The transverse-field Ising model on a 13-site fragment of the honeycomb lattice, at Γ = 0.5

With Pauli matrices on 13 sites, H = C − Γ Σ Xᵢ and C = Σ J ZᵢZⱼ over 12 bonds:
J = 2 on 5–6, 6–7
J = 1 on 8–10, 9–10, 12–13
J = −1 on 1–4, 2–3, 2–5, 4–5, 7–8, 9–11, 10–12
Bound the lowest energy E₀.

Bounds are rounded outwards (lower ones down, upper ones up), and the values g(b) are rounded down before they are summed. Errors come from the printed bounds.

C is least, −14, in 2 configurations, such as {6,10,12} down. So −14 − 13×0.5 = −20.5 ≤ E₀ ≤ −14. Give each site half of its bonds' energy, of size at most ½Σ|J|. Xᵢ anticommutes with that, so E₀ ≥ −4×√(0.5² + 0.5²) − 5×√(0.5² + 1²) − 2×√(0.5² + 1.5²) − 2×√(0.5² + 2²) ≥ −15.704.

No off-diagonal element is positive, so E₀ ≥ min Hψ/ψ over configurations, for any ψ > 0 (Barta). Take ψ = r^(C/2) with r = 0.56. If flipping site i raises C by 2bᵢ, then Hψ/ψ = Σ g(bᵢ) with g(b) = −b/2 − 0.5×0.56ᵇ, which is at least −2.05 at b = 4, −1.588 at 3, −1.157 at 2, −0.78 at 1, −0.5 at 0, −0.393 at −1, −0.595 at −2, −1.348 at −3, −3.085 at −4. The worst configuration at each value of C:
C | configurations | down spins of the worst | Hψ/ψ
−14 | 2 | {6,10,12} | 2g(4) + 2g(3) + 5g(2) + 4g(1) ≥ −16.181
−12 | 20 | {1…5,7,8,9,11} | 2g(4) + 2g(3) + 4g(2) + 3g(1) + g(0) + g(−1) ≥ −15.137
−10 | 94 | {6,10} | 2g(4) + g(3) + 4g(2) + 4g(1) + g(−1) + g(−2) ≥ −14.424
−8 | 280 | {6,12} | 2g(4) + g(3) + 2g(2) + 4g(1) + 3g(0) + g(−3) ≥ −13.97
−6 | 602 | {10,12} | g(3) + 5g(2) + 4g(1) + g(0) + g(−1) + g(−4) ≥ −14.471
−4 | 1004 | {1…7,10,12} | g(3) + 4g(2) + 4g(1) + 2g(0) + g(−3) + g(−4) ≥ −14.769
−2 | 1350 | {1,2,3,4,10,12} | g(3) + 3g(2) + 4g(1) + 2g(0) + g(−1) + 2g(−4) ≥ −15.742
0 | 1488 | {5,6,7,10,12} | g(3) + 2g(2) + 4g(1) + 3g(0) + g(−3) + 2g(−4) ≥ −16.04
2 | 1350 | {1,5,6,7,10,12} | g(3) + 2g(2) + 3g(1) + 2g(0) + g(−1) + g(−2) + g(−3) + 2g(−4) ≥ −15.748
4 | 1004 | {1,3,5,6,7,10,12} | g(3) + 2g(2) + 2g(1) + g(0) + 2g(−1) + 2g(−2) + g(−3) + 2g(−4) ≥ −15.456
6 | 602 | {2,4,8,10,12} | 2g(2) + 3g(1) + 2g(−1) + 3g(−2) + g(−3) + 2g(−4) ≥ −14.743
8 | 280 | {1,2,3,4,8,9,10,11} | 3g(1) + 3g(0) + g(−1) + 2g(−2) + 2g(−3) + 2g(−4) ≥ −14.289
10 | 94 | {1,2,3,4,8,9,10} | 2g(1) + 2g(0) + 2g(−1) + 3g(−2) + 2g(−3) + 2g(−4) ≥ −13.997
12 | 20 | {1,2,4,8,9,10} | g(1) + g(0) + 3g(−1) + 4g(−2) + 2g(−3) + 2g(−4) ≥ −13.705
14 | 2 | {2,4,8,9,10} | 4g(−1) + 5g(−2) + 2g(−3) + 2g(−4) ≥ −13.413
So Barta's bound is E₀ ≥ −16.181.

The eigenvector certifies −14.96803 ≤ E₀ ≤ −14.96802. It has mean X ≈ 0.30, and weight ≈ 0.69 on the 2 minima of C. Optimized Barta and Rayleigh bounds, with sizes counted after symmetry, and errors from that upper end relative to the 0.96802 that it gains below −14:
  log ψ ∝ C (1 parameter): −16.169 (124%) and −14.410 (58%)
  a weight per bond (10 parameters, 0.1 s): −15.561 (61%) and −14.591 (39%)
  + ZᵢZⱼ at distance 2 (21 parameters, 0.6 s): −15.158 (20%) and −14.848 (12%)
  + all ZᵢZⱼ (58 parameters, 1 s): −15.022 (5.6%) and −14.945 (2.4%)
  + any function of each bᵢ (60 parameters, 0.7 s): −15.011 (4.4%) and −14.950 (1.9%)
Minimizing ⟨H⟩ subject only to ⟨O†O⟩ ≥ 0 needs no enumeration. It gives −15.148 (19%; 185 moments) with O spanned by 1 and single Paulis, −15.148 (19%; 316 moments) with bond ZZ too and −14.9725 (0.46%; 1542 moments, 1 s) with all bond strings.

The two simple lower bounds at other fields, each retuned:
Γ | anticommutation ≥ | r | Barta ≥ | E₀ ≤
0.25 | −14.47 | 0.463 | −14.81 | −14.24
1 | −19.63 | 0.673 | −19.98 | −17.89
3 | −41.90 | 0.8513 | −41.95 | −40.51
10 | −130.92 | 0.9514 | −130.93 | −130.45